# Bounds from the two-particle reduced Hamiltonian: 4 electrons in 5 orbitals of MnO(CO)₃⁻

MnO(CO)₃⁻, tetrahedral at the metal. Bond lengths in Å: Mn–C3, Mn–C5, Mn–C7 1.91; C3–O4 1.15. We keep 4 electrons in 5 localized RHF/6-31G orbitals, and freeze the other 72. Filled in the mean field: 1 = π(C3–O4), 2 = d(Mn) − p(C3) − p(C5) − p(C7). Empty: 3 = π*(Mn–C3–O4), 4 = d(Mn), 5 = s(Mn).

H = Σ h_pq E_pq + ½ Σ (pq|rs) (E_pq E_rs − δ_qr E_ps), where E_pq = a†_p↑ a_q↑ + a†_p↓ a_q↓. It is defined by these rounded integrals, in units of 10 millihartree, with h_pq = h_qp and (pq|rs) = (qp|rs) = (rs|pq). Any others are zero.
h11 = −151, h22 = −95, h33 = −95, h44 = −81, h55 = −36, h12 = 10, h13 = −7, h23 = −6, h25 = 2, h35 = 1, h45 = 1
(11|11) = 65, (11|22) = 20, (11|33) = 43, (11|44) = 19, (11|55) = 18, (22|22) = 36, (22|33) = 30, (22|44) = 46, (22|55) = 27, (33|33) = 46, (33|44) = 33, (33|55) = 25, (44|44) = 77, (44|55) = 31, (55|55) = 26
(12|12) = 1, (13|13) = 11, (23|23) = 6, (24|24) = 1, (25|25) = 1, (34|34) = 1, (35|35) = 1, (45|45) = 1
(11|12) = −3, (11|13) = 13, (11|23) = 6, (11|25) = −1, (22|12) = 1, (22|13) = −4, (22|23) = −5, (22|25) = −1, (33|12) = −3, (33|13) = −2, (33|23) = 5, (33|45) = −1, (44|12) = 3, (44|13) = −5, (44|23) = −12, (44|25) = 1, (55|13) = −3, (55|23) = −2
(12|13) = 1, (12|23) = −3, (13|23) = −1, (24|34) = −1

Proved bounds are rounded outwards, and the gaps between them come from the printed numbers. Means, estimates and other approximate numbers below are rounded one at a time, so a list of them can miss its exact total in the last digit, and one that shows as zero may just be small. The bounds and gains that are used to compare choices come from unrounded coefficients, so a proof with rounded ones can differ from them. Choices that are combined are tuned again together, so their gains do not simply add.

The aim is to bound the lowest energy E of 4 electrons from below, with a proof that diagonalizes only a two-particle matrix.

## A trial state

H is small enough to diagonalize numerically, so we use the ground state and its energy to choose a short trial state, allowing up to nine configurations and 36 determinants in all. For an upper bound, mix these configurations, where |↑2↓00⟩ means a†_1↑ a†_2↑ a†_2↓ a†_3↓ acting on the vacuum, and so on:
φ1 = |22000⟩
φ2 = |02200⟩
φ3 = |20200⟩
φ4 = |↑2↓00⟩ − |↓2↑00⟩
The determinant |22000⟩ has the energy −2·151 − 2·95 + 65 + 36 + 4·20 − 2·1 = −313. By the Slater–Condon rules, the lower triangle of ⟨φi|H + 313|φj⟩ is
φ1: 0
φ2: 11, 123
φ3: 6, 1, 82
φ4: 2, −28, 6, 120
Take ψ = 50 φ1 − 5 φ2 − 3 φ3 − 2 φ4. Then ⟨ψ|H + 313|ψ⟩ = −3865 and ⟨ψ|ψ⟩ = 2542, so E ≤ −313 − 3865/2542 ≤ −314.52.

## Putting every pair in the lowest pair state

Each of N particles belongs to N − 1 pairs, so H is the sum over all pairs of M/(N − 1), where M = h(1) + h(2) + (N − 1) v(1, 2) is Coleman's reduced Hamiltonian for two particles, and v is the repulsion. If M's lowest eigenvalue is m, then M − m is a sum of projectors on pair states, each of which contributes the square of an operator that removes a pair. There are N(N − 1)/2 pairs, so E ≥ N m/2.

Write s12 for the singlet pair state of orbitals 1 and 2, t12 for their triplets, and so on. The diagonal of M is 2 h_pp + (N − 1)(pp|pp) for s_pp, and h_pp + h_qq + (N − 1)((pp|qq) ± (pq|pq)) for s_pq and t_pq. All eigenvalues below include the off-diagonal elements too, and were bounded in exact arithmetic.

With N = 4 electrons, the diagonal is
s11 −107, s12 −183, s13 −84, s14 −175, s15 −133, s22 −82, s23 −82, s24 −35, s25 −47, s33 −52, s34 −74, s35 −53, s44 69, s45 −21, s55 6
t12 −189, t13 −150, t14 −175, t15 −133, t23 −118, t24 −41, t25 −53, t34 −80, t35 −59, t45 −27
Its lowest singlet and triplet eigenvalues are at least −193.89 and −192.09, so E ≥ −2·193.89 = −387.78.

The same can be done with the 6 holes. The completely filled state has the energy 456. Holes repel each other as electrons do, and their one-particle matrix is minus the Fock matrix of that state, h′_pq = −h_pq − Σ_r (2 (pq|rr) − (pr|rq)):
h′11 = −102, h′22 = −178, h′33 = −194, h′44 = −251, h′55 = −189, h′12 = −9, h′13 = 17, h′23 = 22, h′25 = −1, h′35 = −1, h′45 = 1

With N = 6 holes, the diagonal is
s11 121, s12 −175, s13 −26, s14 −258, s15 −201, s22 −176, s23 −192, s24 −194, s25 −227, s33 −158, s34 −275, s35 −253, s44 −117, s45 −280, s55 −248
t12 −185, t13 −136, t14 −258, t15 −201, t23 −252, t24 −204, t25 −237, t34 −285, t35 −263, t45 −290
Its lowest singlet and triplet eigenvalues are at least −294.65 and −298, so E ≥ 456 − 3·298 = −438.

Electrons do better, so go on with electrons. The bound is still about 73.3 below the upper bound.

## Limits on how the pairs can be distributed

From now on let s12 and t12 also stand for the mean numbers of electron pairs in those states, and n1 for the mean number of electrons in orbital 1. Counting pairs gives 3 n1 = 2 s11 + Σ_q (s1q + t1q), over q ≠ 1. The bound lets all 6 pairs sit in one state, which fermions can't do. None of these quantities can be negative:
- 3 − Σ s, summed over all singlet states, which is half the excess of the total spin squared over its least value.
- 1 − n_p + s_pp, 2 − n_p − n_q + 2 s_pq and 6 − 3 n_p − 3 n_q + 2 t_pq, from squaring the operators that add a pair of electrons (the Q condition).
- n_p − 2 s_pp, n_p + s_pq − t_pq and 3 n_p − 3 s_pq − t_pq, from squaring the operators that flip a spin in p, or move a particle from p to q without or with a spin matrix (the G condition).
Subtracting any positive multiples of them from H only lowers it, and changes only the diagonal of M and a constant. Subtracting x s_pq or x t_pq lowers that element by 3x, and subtracting x n_p lowers each element by x for each of its particles in p.

Optimizing all 71 quantities together shows that they could raise the bound to about −347.14 (computed, not proved), and we look for a short proof that comes close to that. We add a few quantities at a time, and stop when the rest would close little of the gap to the upper bound.

## Round 1

The bound so far would be reached by about these numbers of pairs, after sharing out any under 0.1 among the rest:
s12 = 5.56, s13 = 0.19, s23 = 0.25
They imply n ≈ (1.92, 1.94, 0.15, 0.00, 0.00), against (1.98, 1.99, 0.03, 0.00, 0.00) in ψ. By itself a quantity can help only if it is negative for these numbers, and it can be used most heavily if it is nearly zero in ψ. Each table has a selection of the quantities not yet subtracted. Of those that are clearly negative, it has up to seven that are most negative compared with their effect on M, and any with Σ s. Of those that are clearly positive, it has the one that is smallest in ψ. The last column is what each quantity would add alone, with the best multiples (computed, not proved).

| quantity | for these numbers | in ψ | gain |
| --- | --- | --- | --- |
| 3 − Σ s | −3.00 | 0.00 | 1.8 |
| 1 − n1 + s11 | −0.92 | 0.01 | 18.5 |
| 1 − n2 + s22 | −0.94 | 0.00 | 11.9 |
| n2 − 2 s22 | 1.94 | 0.00 | 0.0 |
| 6 − 3 n1 − 3 n2 + 2 t12 | −5.56 | 0.00 | 1.8 |
| 3 n1 − 3 s12 − t12 | −10.93 | 0.02 | 3.5 |
| 3 n2 − 3 s12 − t12 | −10.87 | 0.07 | 3.6 |
| 3 n3 − 3 s23 − t23 | −0.31 | 0.02 | 0.7 |

Optimizing these together, and leaving out those that add little, leads us to subtract
17.8(1 − n1 + s11) + 11.8(1 − n2 + s22) + 4.3(3 n2 − 3 s12 − t12)

This leaves the constant 29.6 to pay, and the diagonal of M becomes
s11 −124.8, s12 −127.6, s13 −66.2, s14 −157.2, s15 −115.2, s22 −119.6, s23 −83.1, s24 −36.1, s25 −48.1, s33 −52, s34 −74, s35 −53, s44 69, s45 −21, s55 6
t12 −159.4, t13 −132.2, t14 −157.2, t15 −115.2, t23 −119.1, t24 −42.1, t25 −54.1, t34 −80, t35 −59, t45 −27
Its lowest singlet and triplet eigenvalues are at least −163.78 and −163.79, so E ≥ −2·163.79 − 29.6 = −357.18.

## Round 2

The bound so far would be reached by about these numbers of pairs, after sharing out any under 0.1 among the rest:
s11 = 1.34, s12 = 0.12, s13 = 0.48, s33 = 0.17, t12 = 2.87, t13 = 0.2, t14 = 0.71, t23 = 0.11
They imply n ≈ (2.35, 1.03, 0.38, 0.24, 0.00).

| quantity | for these numbers | in ψ | gain |
| --- | --- | --- | --- |
| 3 − Σ s | 0.89 | 0.00 | 0.0 |
| 2 − n1 − n2 + 2 s12 | −1.15 | 0.00 | 5.0 |
| n1 + s12 − t12 | −0.40 | 0.01 | 1.3 |
| n2 + s12 − t12 | −1.72 | 0.02 | 5.2 |
| 6 − 3 n1 − 3 n3 + 2 t13 | −1.79 | 0.00 | 9.7 |
| 2 − n1 − n4 + 2 s14 | −0.59 | 0.02 | 0.0 |
| n4 + s14 − t14 | −0.47 | 0.00 | 0.0 |
| 6 − 3 n1 − 3 n5 + 2 t15 | −1.06 | 0.07 | 4.3 |

Optimizing these together with the ones subtracted earlier, and leaving out those that add little, leads us to subtract, in all,
45.6(1 − n1 + s11) + 1.5(3 n2 − 3 s12 − t12) + 10.5(6 − 3 n1 − 3 n3 + 2 t13)

This leaves the constant 108.6 to pay, and the diagonal of M becomes
s11 −89.6, s12 −96.9, s13 24.6, s14 −97.9, s15 −55.9, s22 −91, s23 −55, s24 −39.5, s25 −51.5, s33 11, s34 −42.5, s35 −21.5, s44 69, s45 −21, s55 6
t12 −111.9, t13 −104.4, t14 −97.9, t15 −55.9, t23 −91, t24 −45.5, t25 −57.5, t34 −48.5, t35 −27.5, t45 −27
Its lowest singlet and triplet eigenvalues are at least −119.46 and −119.44, so E ≥ −2·119.46 − 108.6 = −347.52.

## Where the slack is

As we saw, all the quantities together give about −347.14. They only change the diagonal of M. The full D, Q and G conditions, whose squares also mix different orbitals, would give about −314.62 with the same limit on the spin (both computed, not proved).

The lower bound is at most 33.00 below the upper bound. Evaluating each nonnegative part in ψ shows where that slack lies.

| part | slack |
| --- | --- |
| 45.6(1 − n1 + s11) | 0.45 |
| 1.5(3 n2 − 3 s12 − t12) | 0.10 |
| 10.5(6 − 3 n1 − 3 n3 + 2 t13) | 0.00 |
| the pairs above the lowest eigenvalue of M | 32.45 |

## Result

So −347.52 ≤ E ≤ −314.52 is proved for this Hamiltonian. The window is 33.00 wide (about 330 millihartree). Diagonalizing in floating point gives E ≈ −314.60, which isn't part of the proof.

# The same method for 4 electrons in 5 orbitals of MnO(CO)₃⁻ with its Mn–C7 bond stretched to 2.15 Å

MnO(CO)₃⁻, tetrahedral at the metal, with its Mn–C7 bond stretched from 1.91 to 2.15 Å. Bond lengths in Å: Mn–C3, Mn–C5 1.91; C3–O4 1.15. We keep 4 electrons in 5 localized RHF/6-31G orbitals, and freeze the other 72. Filled in the mean field: 1 = π(C3–O4), 2 = d(Mn) − p(C3) − p(C5) − p(C7). Empty: 3 = π*(Mn–C3–O4), 4 = d(Mn), 5 = s(Mn).

H = Σ h_pq E_pq + ½ Σ (pq|rs) (E_pq E_rs − δ_qr E_ps), where E_pq = a†_p↑ a_q↑ + a†_p↓ a_q↓. It is defined by these rounded integrals, in units of 10 millihartree, with h_pq = h_qp and (pq|rs) = (qp|rs) = (rs|pq). Any others are zero.
h11 = −151, h22 = −93, h33 = −93, h44 = −75, h55 = −40, h12 = 12, h13 = −7, h23 = −7, h25 = 2, h34 = 1, h35 = 2, h45 = 12
(11|11) = 65, (11|22) = 21, (11|33) = 42, (11|44) = 18, (11|55) = 18, (22|22) = 35, (22|33) = 31, (22|44) = 42, (22|55) = 29, (33|33) = 45, (33|44) = 34, (33|55) = 27, (44|44) = 69, (44|55) = 35, (55|55) = 28
(12|12) = 1, (13|13) = 10, (23|23) = 7, (24|24) = 1, (25|25) = 1, (34|34) = 1, (35|35) = 1, (45|45) = 4
(11|12) = −4, (11|13) = 13, (11|23) = 6, (11|25) = −1, (11|45) = −1, (22|12) = 1, (22|13) = −4, (22|23) = −5, (22|25) = −1, (22|45) = −5, (33|12) = −3, (33|13) = −2, (33|23) = 4, (33|45) = −4, (44|12) = 3, (44|13) = −5, (44|23) = −12, (44|24) = 1, (44|25) = 1, (44|45) = −13, (55|12) = 1, (55|13) = −3, (55|23) = −3, (55|25) = 1, (55|45) = −3
(12|13) = 1, (12|23) = −3, (12|45) = −1, (13|45) = 1, (23|45) = 3, (24|34) = −1

The aim is to bound the lowest energy E of 4 electrons from below, with a proof that diagonalizes only a two-particle matrix.

## A trial state

H is small enough to diagonalize numerically, so we use the ground state and its energy to choose a short trial state, allowing up to nine configurations and 36 determinants in all. For an upper bound, mix these configurations, where |2↑↓00⟩ means a†_1↑ a†_1↓ a†_2↑ a†_3↓ acting on the vacuum, and so on:
φ1 = |22000⟩
φ2 = |02200⟩
φ3 = |20200⟩
φ4 = |2↑↓00⟩ − |2↓↑00⟩
The determinant |22000⟩ has the energy −2·151 − 2·93 + 65 + 35 + 4·21 − 2·1 = −306. By the Slater–Condon rules, the lower triangle of ⟨φi|H + 306|φj⟩ is
φ1: 0
φ2: 10, 124
φ3: 7, 1, 76
φ4: −2, −2, 16, 72
Take ψ = 50 φ1 − 4 φ2 − 5 φ3 + 2 φ4. Then ⟨ψ|H + 306|ψ⟩ = −3976 and ⟨ψ|ψ⟩ = 2549, so E ≤ −306 − 3976/2549 ≤ −307.55.

## Putting every pair in the lowest pair state

All eigenvalues below include the off-diagonal elements too, and were bounded in exact arithmetic.

With N = 4 electrons, the diagonal is
s11 −107, s12 −178, s13 −88, s14 −172, s15 −137, s22 −81, s23 −72, s24 −39, s25 −43, s33 −51, s34 −63, s35 −49, s44 57, s45 2, s55 4
t12 −184, t13 −148, t14 −172, t15 −137, t23 −114, t24 −45, t25 −49, t34 −69, t35 −55, t45 −22
Its lowest singlet and triplet eigenvalues are at least −190.26 and −186.9, so E ≥ −2·190.26 = −380.52.

The same can be done with the 6 holes. The completely filled state has the energy 474. Holes repel each other as electrons do, and their one-particle matrix is minus the Fock matrix of that state, h′_pq = −h_pq − Σ_r (2 (pq|rr) − (pr|rq)):
h′11 = −101, h′22 = −178, h′33 = −201, h′44 = −246, h′55 = −200, h′12 = −11, h′13 = 17, h′23 = 26, h′24 = −1, h′25 = −2, h′34 = −1, h′35 = −2, h′45 = 24

With N = 6 holes, the diagonal is
s11 123, s12 −169, s13 −42, s14 −257, s15 −211, s22 −181, s23 −189, s24 −209, s25 −228, s33 −177, s34 −272, s35 −261, s44 −147, s45 −251, s55 −260
t12 −179, t13 −142, t14 −257, t15 −211, t23 −259, t24 −219, t25 −238, t34 −282, t35 −271, t45 −291
Its lowest singlet and triplet eigenvalues are at least −296.41 and −299.68, so E ≥ 474 − 3·299.68 = −425.04.

Electrons do better, so go on with electrons. The bound is still about 73.0 below the upper bound.

## Limits on how the pairs can be distributed

From now on let s12 and t12 also stand for the mean numbers of electron pairs in those states, and n1 for the mean number of electrons in orbital 1. Counting pairs gives 3 n1 = 2 s11 + Σ_q (s1q + t1q), over q ≠ 1. None of these quantities can be negative:
- 3 − Σ s, summed over all singlet states, which is half the excess of the total spin squared over its least value.
- 1 − n_p + s_pp, 2 − n_p − n_q + 2 s_pq and 6 − 3 n_p − 3 n_q + 2 t_pq, from squaring the operators that add a pair of electrons (the Q condition).
- n_p − 2 s_pp, n_p + s_pq − t_pq and 3 n_p − 3 s_pq − t_pq, from squaring the operators that flip a spin in p, or move a particle from p to q without or with a spin matrix (the G condition).
Subtracting x s_pq or x t_pq lowers that element by 3x, and subtracting x n_p lowers each element by x for each of its particles in p.

Optimizing all 71 quantities together shows that they could raise the bound to about −342.28 (computed, not proved), and we look for a short proof that comes close to that.

## Round 1

The bound so far would be reached by about these numbers of pairs, after sharing out any under 0.1 among the rest:
s11 = 0.1, s12 = 5.27, s13 = 0.29, s22 = 0.13, s23 = 0.21
They imply n ≈ (1.92, 1.91, 0.17, 0.00, 0.00), against (1.99, 1.98, 0.04, 0.00, 0.00) in ψ. The last column is what each quantity would add alone, with the best multiples (computed, not proved).

| quantity | for these numbers | in ψ | gain |
| --- | --- | --- | --- |
| 3 − Σ s | −3.00 | 0.00 | 3.4 |
| 1 − n1 + s11 | −0.82 | 0.01 | 13.5 |
| n1 − 2 s11 | 1.72 | 0.00 | 0.0 |
| 1 − n2 + s22 | −0.78 | 0.01 | 8.2 |
| 6 − 3 n1 − 3 n2 + 2 t12 | −5.50 | 0.00 | 3.3 |
| 3 n1 − 3 s12 − t12 | −10.05 | 0.07 | 6.6 |
| 3 n2 − 3 s12 − t12 | −10.07 | 0.04 | 6.6 |
| 3 n3 − 3 s13 − t13 | −0.37 | 0.04 | 0.7 |

Optimizing these together, and leaving out those that add little, leads us to subtract
61.5(1 − n1 + s11) + 18.7(n1 − 2 s11) + 6.8(1 − n2 + s22) + 3.3(3 n2 − 3 s12 − t12)

This leaves the constant 68.3 to pay, and the diagonal of M becomes
s11 −93.7, s12 −108.6, s13 −45.2, s14 −129.2, s15 −94.2, s22 −107.6, s23 −75.1, s24 −42.1, s25 −46.1, s33 −51, s34 −63, s35 −49, s44 57, s45 2, s55 4
t12 −134.4, t13 −105.2, t14 −129.2, t15 −94.2, t23 −117.1, t24 −48.1, t25 −52.1, t34 −69, t35 −55, t45 −22
Its lowest singlet and triplet eigenvalues are at least −140.11 and −140.14, so E ≥ −2·140.14 − 68.3 = −348.58.

## Round 2

The bound so far would be reached by about these numbers of pairs, after sharing out any under 0.1 among the rest:
s11 = 1.03, s12 = 0.68, s13 = 0.59, s22 = 0.47, s33 = 0.12, t12 = 2.45, t14 = 0.25, t23 = 0.41
They imply n ≈ (2.01, 1.49, 0.41, 0.08, 0.00).

| quantity | for these numbers | in ψ | gain |
| --- | --- | --- | --- |
| 3 − Σ s | 0.11 | 0.00 | 0.0 |
| 2 − n1 − n2 + 2 s12 | −0.14 | 0.00 | 0.6 |
| n2 + s12 − t12 | −0.28 | 0.01 | 0.7 |
| 6 − 3 n1 − 3 n3 + 2 t13 | −1.27 | 0.00 | 5.4 |
| 3 n3 − 3 s13 − t13 | −0.53 | 0.04 | 0.3 |
| 2 − n1 − n4 + 2 s14 | −0.09 | 0.01 | 0.0 |
| n4 + s14 − t14 | −0.17 | 0.00 | 0.0 |

Optimizing these together with the ones subtracted earlier, and leaving out those that add little, leads us to subtract, in all,
40.6(1 − n1 + s11) + 2(3 n2 − 3 s12 − t12) + 9.1(6 − 3 n1 − 3 n3 + 2 t13) + 3.2(3 n3 − 3 s13 − t13)

This leaves the constant 95.2 to pay, and the diagonal of M becomes
s11 −93, s12 −98.1, s13 26.4, s14 −104.1, s15 −69.1, s22 −93, s23 −60.3, s24 −45, s25 −49, s33 −15.6, s34 −45.3, s35 −31.3, s44 57, s45 2, s55 4
t12 −116.1, t13 −107.4, t14 −104.1, t15 −69.1, t23 −102.3, t24 −51, t25 −55, t34 −51.3, t35 −37.3, t45 −22
Its lowest singlet and triplet eigenvalues are at least −123.62 and −123.62, so E ≥ −2·123.62 − 95.2 = −342.44.

## Where the slack is

As we saw, all the quantities together give about −342.28. They only change the diagonal of M. The full D, Q and G conditions, whose squares also mix different orbitals, would give about −307.76 with the same limit on the spin (both computed, not proved).

The lower bound is at most 34.89 below the upper bound.

| part | slack |
| --- | --- |
| 40.6(1 − n1 + s11) | 0.25 |
| 2(3 n2 − 3 s12 − t12) | 0.08 |
| 9.1(6 − 3 n1 − 3 n3 + 2 t13) | 0.00 |
| 3.2(3 n3 − 3 s13 − t13) | 0.12 |
| the pairs above the lowest eigenvalue of M | 34.43 |
| rounding of the total and of the rows above | 0.01 |

## Result

So −342.44 ≤ E ≤ −307.55 is proved for this Hamiltonian. The window is 34.89 wide (about 349 millihartree). Diagonalizing in floating point gives E ≈ −307.74, which isn't part of the proof.

# The same method for 4 electrons in 5 orbitals of MnO(CO)₃⁻ with its Mn–C7 bond stretched to 2.45 Å

MnO(CO)₃⁻, tetrahedral at the metal, with its Mn–C7 bond stretched from 1.91 to 2.45 Å. Bond lengths in Å: Mn–C3, Mn–C5 1.91; C3–O4 1.15. We keep 4 electrons in 5 localized RHF/6-31G orbitals, and freeze the other 72. Filled in the mean field: 1 = π(C3–O4), 2 = σ(C3–Mn–C5). Empty: 3 = π*(Mn–C3–O4), 4 = sd(Mn), 5 = sd′(Mn).

H = Σ h_pq E_pq + ½ Σ (pq|rs) (E_pq E_rs − δ_qr E_ps), where E_pq = a†_p↑ a_q↑ + a†_p↓ a_q↓. It is defined by these rounded integrals, in units of 10 millihartree, with h_pq = h_qp and (pq|rs) = (qp|rs) = (rs|pq). Any others are zero.
h11 = −151, h22 = −94, h33 = −92, h44 = −68, h55 = −50, h12 = 12, h13 = −7, h23 = −7, h24 = 1, h25 = 2, h34 = 2, h35 = 2, h45 = 18
(11|11) = 66, (11|22) = 21, (11|33) = 41, (11|44) = 18, (11|55) = 19, (22|22) = 35, (22|33) = 32, (22|44) = 38, (22|55) = 33, (33|33) = 45, (33|44) = 32, (33|55) = 30, (44|44) = 52, (44|55) = 41, (55|55) = 36
(12|12) = 2, (13|13) = 10, (23|23) = 8, (24|24) = 1, (25|25) = 1, (34|34) = 1, (35|35) = 1, (45|45) = 9
(11|12) = −4, (11|13) = 13, (11|23) = 7, (11|25) = −1, (11|45) = −1, (22|12) = 1, (22|13) = −5, (22|23) = −5, (22|25) = −1, (22|45) = −8, (33|12) = −3, (33|13) = −2, (33|23) = 3, (33|45) = −6, (44|12) = 3, (44|13) = −5, (44|23) = −10, (44|24) = 1, (44|45) = −15, (55|12) = 2, (55|13) = −4, (55|23) = −6, (55|24) = 1, (55|45) = −10
(12|23) = −3, (12|45) = −1, (13|45) = 1, (23|45) = 5

The aim is to bound the lowest energy E of 4 electrons from below, with a proof that diagonalizes only a two-particle matrix.

## A trial state

H is small enough to diagonalize numerically, so we use the ground state and its energy to choose a short trial state, allowing up to nine configurations and 36 determinants in all. For an upper bound, mix these configurations, where |2↑0↓0⟩ means a†_1↑ a†_1↓ a†_2↑ a†_4↓ acting on the vacuum, and so on:
φ1 = |22000⟩
φ2 = |20200⟩
φ3 = |02200⟩
φ4 = |2↑0↓0⟩ − |2↓0↑0⟩
The determinant |22000⟩ has the energy −2·151 − 2·94 + 66 + 35 + 4·21 − 2·2 = −309. By the Slater–Condon rules, the lower triangle of ⟨φi|H + 309|φj⟩ is
φ1: 0
φ2: 8, 78
φ3: 10, 2, 129
φ4: 2, 0, 0, 52
Take ψ = 50 φ1 − 5 φ2 − 4 φ3 − 2 φ4. Then ⟨ψ|H + 309|ψ⟩ = −4098 and ⟨ψ|ψ⟩ = 2549, so E ≤ −309 − 4098/2549 ≤ −310.60.

## Putting every pair in the lowest pair state

All eigenvalues below include the off-diagonal elements too, and were bounded in exact arithmetic.

With N = 4 electrons, the diagonal is
s11 −104, s12 −176, s13 −90, s14 −165, s15 −144, s22 −83, s23 −66, s24 −45, s25 −42, s33 −49, s34 −61, s35 −49, s44 20, s45 32, s55 8
t12 −188, t13 −150, t14 −165, t15 −144, t23 −114, t24 −51, t25 −48, t34 −67, t35 −55, t45 −22
Its lowest singlet and triplet eigenvalues are at least −189.79 and −194.34, so E ≥ −2·194.34 = −388.68.

The same can be done with the 6 holes. The completely filled state has the energy 478. Holes repel each other as electrons do, and their one-particle matrix is minus the Fock matrix of that state, h′_pq = −h_pq − Σ_r (2 (pq|rr) − (pr|rq)):
h′11 = −101, h′22 = −177, h′33 = −203, h′44 = −231, h′55 = −221, h′12 = −13, h′13 = 21, h′23 = 27, h′24 = −4, h′25 = 1, h′34 = −2, h′35 = −2, h′45 = 37

With N = 6 holes, the diagonal is
s11 128, s12 −163, s13 −49, s14 −242, s15 −227, s22 −179, s23 −180, s24 −213, s25 −228, s33 −181, s34 −269, s35 −269, s44 −202, s45 −202, s55 −262
t12 −183, t13 −149, t14 −242, t15 −227, t23 −260, t24 −223, t25 −238, t34 −279, t35 −279, t45 −292
Its lowest singlet and triplet eigenvalues are at least −296.64 and −306.46, so E ≥ 478 − 3·306.46 = −441.38.

Electrons do better, so go on with electrons. The bound is still about 78.1 below the upper bound.

## Limits on how the pairs can be distributed

From now on let s12 and t12 also stand for the mean numbers of electron pairs in those states, and n1 for the mean number of electrons in orbital 1. Counting pairs gives 3 n1 = 2 s11 + Σ_q (s1q + t1q), over q ≠ 1. None of these quantities can be negative:
- 3 − Σ s, summed over all singlet states, which is half the excess of the total spin squared over its least value.
- 1 − n_p + s_pp, 2 − n_p − n_q + 2 s_pq and 6 − 3 n_p − 3 n_q + 2 t_pq, from squaring the operators that add a pair of electrons (the Q condition).
- n_p − 2 s_pp, n_p + s_pq − t_pq and 3 n_p − 3 s_pq − t_pq, from squaring the operators that flip a spin in p, or move a particle from p to q without or with a spin matrix (the G condition).
Subtracting x s_pq or x t_pq lowers that element by 3x, and subtracting x n_p lowers each element by x for each of its particles in p.

Optimizing all 71 quantities together shows that they could raise the bound to about −353.08 (computed, not proved), and we look for a short proof that comes close to that.

## Round 1

The bound so far would be reached by about these numbers of pairs, after sharing out any under 0.1 among the rest:
t12 = 5.38, t13 = 0.5, t23 = 0.12
They imply n ≈ (1.96, 1.83, 0.21, 0.00, 0.00), against (1.99, 1.98, 0.03, 0.00, 0.00) in ψ. The last column is what each quantity would add alone, with the best multiples (computed, not proved).

| quantity | for these numbers | in ψ | gain |
| --- | --- | --- | --- |
| 3 − Σ s | 3.00 | 0.00 | 0.0 |
| 1 − n1 + s11 | −0.96 | 0.01 | 21.9 |
| 1 − n2 + s22 | −0.83 | 0.01 | 11.5 |
| 2 − n1 − n2 + 2 s12 | −1.79 | 0.00 | 1.6 |
| n1 + s12 − t12 | −3.42 | 0.02 | 2.9 |
| n2 + s12 − t12 | −3.55 | 0.01 | 3.0 |
| 2 − n1 − n3 + 2 s13 | −0.17 | 0.00 | 1.2 |
| n3 + s13 − t13 | −0.29 | 0.01 | 1.7 |

Optimizing these together, and leaving out those that add little, leads us to subtract
1.8(3 − Σ s) + 21.2(1 − n1 + s11) + 14.4(1 − n2 + s22)

This leaves the constant 41 to pay, and the diagonal of M becomes
s11 −119.8, s12 −135, s13 −63.4, s14 −138.4, s15 −117.4, s22 −92, s23 −46.2, s24 −25.2, s25 −22.2, s33 −43.6, s34 −55.6, s35 −43.6, s44 25.4, s45 37.4, s55 13.4
t12 −152.4, t13 −128.8, t14 −143.8, t15 −122.8, t23 −99.6, t24 −36.6, t25 −33.6, t34 −67, t35 −55, t45 −22
Its lowest singlet and triplet eigenvalues are at least −161.16 and −161.17, so E ≥ −2·161.17 − 41 = −363.34.

## Round 2

The bound so far would be reached by about these numbers of pairs, after sharing out any under 0.1 among the rest:
s11 = 1.38, s12 = 0.84, s13 = 0.63, s33 = 0.13, t12 = 2.26, t13 = 0.37, t14 = 0.28, t15 = 0.11
They imply n ≈ (2.42, 1.03, 0.42, 0.09, 0.04).

| quantity | for these numbers | in ψ | gain |
| --- | --- | --- | --- |
| n3 − 2 s33 | 0.16 | 0.00 | 0.0 |
| 3 n2 − 3 s12 − t12 | −1.68 | 0.04 | 2.6 |
| 6 − 3 n1 − 3 n3 + 2 t13 | −1.77 | 0.00 | 9.3 |
| 3 n3 − 3 s13 − t13 | −1.00 | 0.04 | 2.4 |
| 2 − n1 − n4 + 2 s14 | −0.51 | 0.01 | 0.8 |
| 6 − 3 n1 − 3 n4 + 2 t14 | −0.97 | 0.04 | 1.8 |
| 2 − n1 − n5 + 2 s15 | −0.45 | 0.01 | 1.3 |
| 6 − 3 n1 − 3 n5 + 2 t15 | −1.14 | 0.04 | 3.9 |

Optimizing these together with the ones subtracted earlier, and leaving out those that add little, leads us to subtract, in all,
50.5(1 − n1 + s11) + 10.1(6 − 3 n1 − 3 n3 + 2 t13) + 2.2(3 n3 − 3 s13 − t13) + 1.4(6 − 3 n1 − 3 n4 + 2 t14)

This leaves the constant 119.5 to pay, and the diagonal of M becomes
s11 −85.5, s12 −91, s13 38.5, s14 −75.8, s15 −59, s22 −83, s23 −42.3, s24 −40.8, s25 −42, s33 −1.6, s34 −33.1, s35 −25.3, s44 28.4, s45 36.2, s55 8
t12 −103, t13 −95.3, t14 −84.2, t15 −59, t23 −90.3, t24 −46.8, t25 −48, t34 −39.1, t35 −31.3, t45 −17.8
Its lowest singlet and triplet eigenvalues are at least −116.91 and −116.88, so E ≥ −2·116.91 − 119.5 = −353.32.

## Where the slack is

As we saw, all the quantities together give about −353.08. They only change the diagonal of M. The full D, Q and G conditions, whose squares also mix different orbitals, would give about −310.81 with the same limit on the spin (both computed, not proved).

The lower bound is at most 42.72 below the upper bound.

| part | slack |
| --- | --- |
| 50.5(1 − n1 + s11) | 0.32 |
| 10.1(6 − 3 n1 − 3 n3 + 2 t13) | 0.00 |
| 2.2(3 n3 − 3 s13 − t13) | 0.08 |
| 1.4(6 − 3 n1 − 3 n4 + 2 t14) | 0.05 |
| the pairs above the lowest eigenvalue of M | 42.26 |
| rounding of the total and of the rows above | 0.01 |

## Result

So −353.32 ≤ E ≤ −310.60 is proved for this Hamiltonian. The window is 42.72 wide (about 427 millihartree). Diagonalizing in floating point gives E ≈ −310.79, which isn't part of the proof.